Density-matrix bounds for HSiO⁻ as the Si–O bond stretches, (6e, 5o)

The model geometry is Cs, with these bond lengths in Å: Si–O 1.58; Si–H 1.65. Angle: H–Si–O 107°. From there Si–O is set to r = 1.58, 1.9, 2.3, 2.7, 3.2 and 4 Å, the pieces moving rigidly. At each point H is the Coulomb Hamiltonian of 6 electrons in the 5 natural orbitals of a ¹A′ CASSCF/def2-SVP solution, with 9 inner orbitals (8 a′, 1 a″) kept full. This finite model is defined by its integrals in double precision, and its lower bounds say nothing about the continuum.

Orbitals at 1.58 Å (Cs labels; main atomic weights):
1 (a′): on Si; Si 3s 74%, Si 3p 16%
2 (a′): σ(Si–O); O 2p 73%, Si 3p 18%
3 (a″): π(Si–O); O 2p 74%, Si 3p 25%
4 (a″): π*(Si–O); Si 3p 64%, O 2p 24%, non-valence 12%
5 (a′): σ*(Si–O); Si 3p 39%, Si 3s 15%, O 2p 13%, non-valence 22%

E(r) is H's lowest singlet eigenvalue, in millihartree (mEh) from −364.187 hartree. The correlation energy will mean its depth below the restricted Hartree–Fock solution of H that is reached from Φ, the closed-shell determinant of these orbitals with most weight in that state. How do the lower bounds hold up along this path, and do MP2 or coupled cluster fall below them?

Energy bounds are rounded outwards (lower ones down, upper ones up), and MP2, CCSD and CCSD(T) energies towards E. The bounds' gaps, and the percentages that follow, come from the printed numbers.

⟨H⟩ is linear in the one- and two-electron density matrices (the moments), so its minimum under conditions that every state obeys is a lower bound, here certified in interval arithmetic. The minimizing moments are called the optimum. With annihilators a, occupations n = a†a and their total N, ⟨B†B⟩ ≥ 0 for any linear combination B of monomials aa (D), a†a† (Q) or a†a (G). For aaa (T1) or a†aa (T2), the three-electron terms cancel in ⟨B†B + BB†⟩ ≥ 0. The moments are spin-invariant, and obey the sum rules ⟨X(N − 6)⟩ = ⟨XS_z⟩ = 0 for X = 1 or a†a.

Full CI gives the trial state Ψ (¹A′), which is numerically exact, so the gaps below are the lower bounds' own slack.
r | natural occupations | weight of Φ | correlation energy | E ≤
1.58 Å | 2.00 1.97 1.94 0.06 0.03 | 0.96 | 67.2 | −67.397
1.9 Å | 1.99 1.95 1.86 0.14 0.05 | 0.90 | 99.6 | −26.652
2.3 Å | 1.99 1.90 1.65 0.35 0.10 | 0.78 | 146 | 42.846
2.7 Å | 2.00 1.82 1.40 0.60 0.18 | 0.64 | 195 | 86.27
3.2 Å | 2.00 1.60 1.18 0.82 0.40 | 0.45 | 192 | 113.65
4 Å | 2.00 1.23 1.04 0.96 0.77 | 0.26 | 186 | 126.91

Lower bounds, with each gap as a share of the correlation energy:
r | DQ | DQG | DQG+T1 | DQG+T1+T2
1.58 Å | −218.3 (225%) | −69.386 (3.0%) | −68.458 (1.6%) | −67.496 (0.15%)
1.9 Å | −274 (248%) | −32.03 (5.4%) | −29.88 (3.2%) | −27.208 (0.56%)
2.3 Å | −343 (264%) | 31.32 (7.9%) | 35.18 (5.3%) | 40.931 (1.3%)
2.7 Å | −410 (254%) | 71.35 (7.7%) | 75.83 (5.4%) | 82.57 (1.9%)
3.2 Å | −501 (320%) | 95.39 (9.5%) | 98.72 (7.8%) | 102.98 (5.6%)
4 Å | −589 (385%) | 107.65 (10%) | 108.38 (10%) | 109.51 (9.4%)
mean seconds | 0.02 | 0.04 | 0.06 | 0.2

Next is the DQG optimum, uncertified. An eigenvalue is the least value of a condition's mean square over B with coefficients of norm 1 (– if above −10⁻⁵).
r | DQG gap | largest difference from Ψ's occupations | T1 eigenvalue | T2 eigenvalue | gap closed by T1
1.58 Å | 1.989 | 0.0044 | −0.0014 | −0.0026 | 47%
1.9 Å | 5.378 | 0.015 | −0.0063 | −0.011 | 40%
2.3 Å | 11.526 | 0.026 | −0.018 | −0.029 | 33%
2.7 Å | 14.92 | 0.065 | −0.032 | −0.054 | 30%
3.2 Å | 18.26 | 0.081 | −0.042 | −0.072 | 18%
4 Å | 19.26 | 0.070 | −0.052 | −0.091 | 3.8%

At 1.58 Å, Ψ has the leading weights |22200⟩ 0.958, |22020⟩ 0.022, |21111⟩ 0.013 (digits are occupations of that point's natural orbitals, in order). The DQG optimum violates T1, for example on orbitals 1 [on Si], 2 [σ(Si–O)] and 5 [σ*(Si–O)]. Take B₁ = a₂↑a₁↓a₁↑ and B₂ = a₅↓a₅↑a₂↑ (braces are anticommutators).
rounded mean of | Ψ | DQG
{B₁†, B₁} = n₁↑n₁↓n₂↑ + (1−n₁↑)(1−n₁↓)(1−n₂↑) = 1 − n₁↑ − n₁↓ − n₂↑ + n₁↑n₁↓ + n₁↑n₂↑ + n₁↓n₂↑ | 0.98623 | 0.98596
{B₂†, B₂} = n₂↑n₅↑n₅↓ + (1−n₂↑)(1−n₅↑)(1−n₅↓) | 0.00045 | 0.00001
{B₁†, B₂} = [n₂↑ + (1−n₂↑)]a†₁↑a†₁↓a₅↓a₅↑ = a†₁↑a†₁↓a₅↓a₅↑ | −0.00856 | −0.01548
In the last column the cross term's size exceeds the Cauchy–Schwarz limit √(0.98596×0.00001) = 0.00314. For B = B₁ + 40B₂, ⟨B†B + BB†⟩ = 0.98596 + 1600×0.00001 − 80×0.01548 = −0.23644, against 1.02143 in Ψ. Alone, this 2×2 block gives E ≥ −69.355, closing 1.6% of the gap.

That optimum also violates T2, for example on orbitals 2 [σ(Si–O)], 4 [π*(Si–O)] and 5 [σ*(Si–O)]. Take B₁ = a†₄↓a₅↑a₄↑ and B₂ = a†₂↓a₅↑a₂↑.
rounded mean of | Ψ | DQG
{B₁†, B₁} = n₄↑(1−n₄↓)n₅↑ + (1−n₄↑)n₄↓(1−n₅↑) = n₄↓ − n₄↑n₄↓ + n₄↑n₅↑ − n₄↓n₅↑ | 0.00435 | 0.00366
{B₂†, B₂} = n₂↑(1−n₂↓)n₅↑ + (1−n₂↑)n₂↓(1−n₅↑) | 0.00078 | 0.00067
{B₁†, B₂} = [n₅↑ + (1−n₅↑)]a†₂↓a†₄↑a₄↓a₂↑ = a†₂↓a†₄↑a₄↓a₂↑ | 0.00176 | 0.00202
In the last column the cross term's size exceeds the Cauchy–Schwarz limit √(0.00366×0.00067) = 0.00157. For B = B₁ − 2B₂, ⟨B†B + BB†⟩ = 0.00366 + 4×0.00067 − 4×0.00202 = −0.00174, against 0.00043 in Ψ. Alone, this 2×2 block gives E ≥ −69.367, closing 1.0% of the gap.

At 4 Å, where the DQG gap is largest in mEh, Ψ has the leading weights |22200⟩ 0.264, |22020⟩ 0.237, |21111⟩ 0.225. The DQG optimum violates T2, for example on orbitals 2 [σ(Si–O)], 3 [π(Si–O)], 4 [π*(Si–O)] and 5 [σ*(Si–O)]. Take B₁ = a†₄↓a₅↑a₃↑ and B₂ = a†₅↓a₅↑a₂↑.
rounded mean of | Ψ | DQG
{B₁†, B₁} = n₃↑(1−n₄↓)n₅↑ + (1−n₃↑)n₄↓(1−n₅↑) = n₄↓ − n₃↑n₄↓ + n₃↑n₅↑ − n₄↓n₅↑ | 0.379 | 0.410
{B₂†, B₂} = n₂↑n₅↑(1−n₅↓) + (1−n₂↑)(1−n₅↑)n₅↓ | 0.150 | 0.023
{B₁†, B₂} = −[n₅↑ + (1−n₅↑)]a†₃↑a†₅↓a₄↓a₂↑ = −a†₃↑a†₅↓a₄↓a₂↑ | 0.237 | 0.147
In the last column the cross term's size exceeds the Cauchy–Schwarz limit √(0.410×0.023) = 0.097. For B = B₁ − 2B₂, ⟨B†B + BB†⟩ = 0.410 + 4×0.023 − 4×0.147 = −0.086, against 0.031 in Ψ. Alone, this 2×2 block gives E ≥ 107.78, closing 0.7% of the gap.

That optimum also violates T1, for example on orbitals 2 [σ(Si–O)], 3 [π(Si–O)], 4 [π*(Si–O)] and 5 [σ*(Si–O)]. Take B₁ = a₄↓a₄↑a₂↑ and B₂ = a₅↓a₄↑a₃↑.
rounded mean of | Ψ | DQG
{B₁†, B₁} = n₂↑n₄↑n₄↓ + (1−n₂↑)(1−n₄↑)(1−n₄↓) = 1 − n₂↑ − n₄↑ − n₄↓ + n₂↑n₄↑ + n₂↑n₄↓ + n₄↑n₄↓ | 0.379 | 0.411
{B₂†, B₂} = n₃↑n₄↑n₅↓ + (1−n₃↑)(1−n₄↑)(1−n₅↓) | 0.150 | 0.025
{B₁†, B₂} = [n₄↑ + (1−n₄↑)]a†₂↑a†₄↓a₅↓a₃↑ = a†₂↑a†₄↓a₅↓a₃↑ | −0.237 | −0.147
In the last column the cross term's size exceeds the Cauchy–Schwarz limit √(0.411×0.025) = 0.101. For B = B₁ + 2B₂, ⟨B†B + BB†⟩ = 0.411 + 4×0.025 − 4×0.147 = −0.077, against 0.031 in Ψ. Alone, this 2×2 block gives E ≥ 107.77, closing 0.6% of the gap.

MP2, CCSD (iterated from the CISD amplitudes) and CCSD(T) are floating-point values for the same H, on the restricted Hartree–Fock solution that Φ relaxes to. A value below a lower bound is marked with the first rung that shows it. A – means that the method was not run, the reference being too poor, or did not converge. Unmarked values lie above E.
r | HOMO–LUMO gap (hartree) | MP2 | CCSD | CCSD(T)
1.58 Å | 0.73 | −56.9 | −66.80 | −67.11
1.9 Å | 0.47 | −13.0 | −23.5 | −25.80
2.3 Å | 0.34 | 101.9 | 55.6 | 25.8 < DQG
2.7 Å | 0.24 | 194.6 | 92.8 | 43.4 < DQG
3.2 Å | 0.20 | 282.8 | – | –
4 Å | 0.15 | 305.7 | – | –
CCSD(T) is below this H's exact energy at 2.3 Å and 2.7 Å, at 2.7 Å by at least 82.57 − 43.4 = 39.17 mEh (20% of the correlation energy).

One point's lower bound and another's upper bound enclose E(4 Å) − E(1.58 Å), which the trial energies put at 194.307.
conditions | at least | at most | width over that
DQG | 107.65 − (−67.397) = 175.047 | 126.91 − (−69.386) = 196.296 | 11%
DQG+T1 | 108.38 − (−67.397) = 175.777 | 126.91 − (−68.458) = 195.368 | 10%
DQG+T1+T2 | 109.51 − (−67.397) = 176.907 | 126.91 − (−67.496) = 194.406 | 9.0%
DQG proves that 1.58 Å is the lowest of these points in this orbital space, whereas DQ cannot rule out 1.9 Å, 2.3 Å, 2.7 Å, 3.2 Å or 4 Å.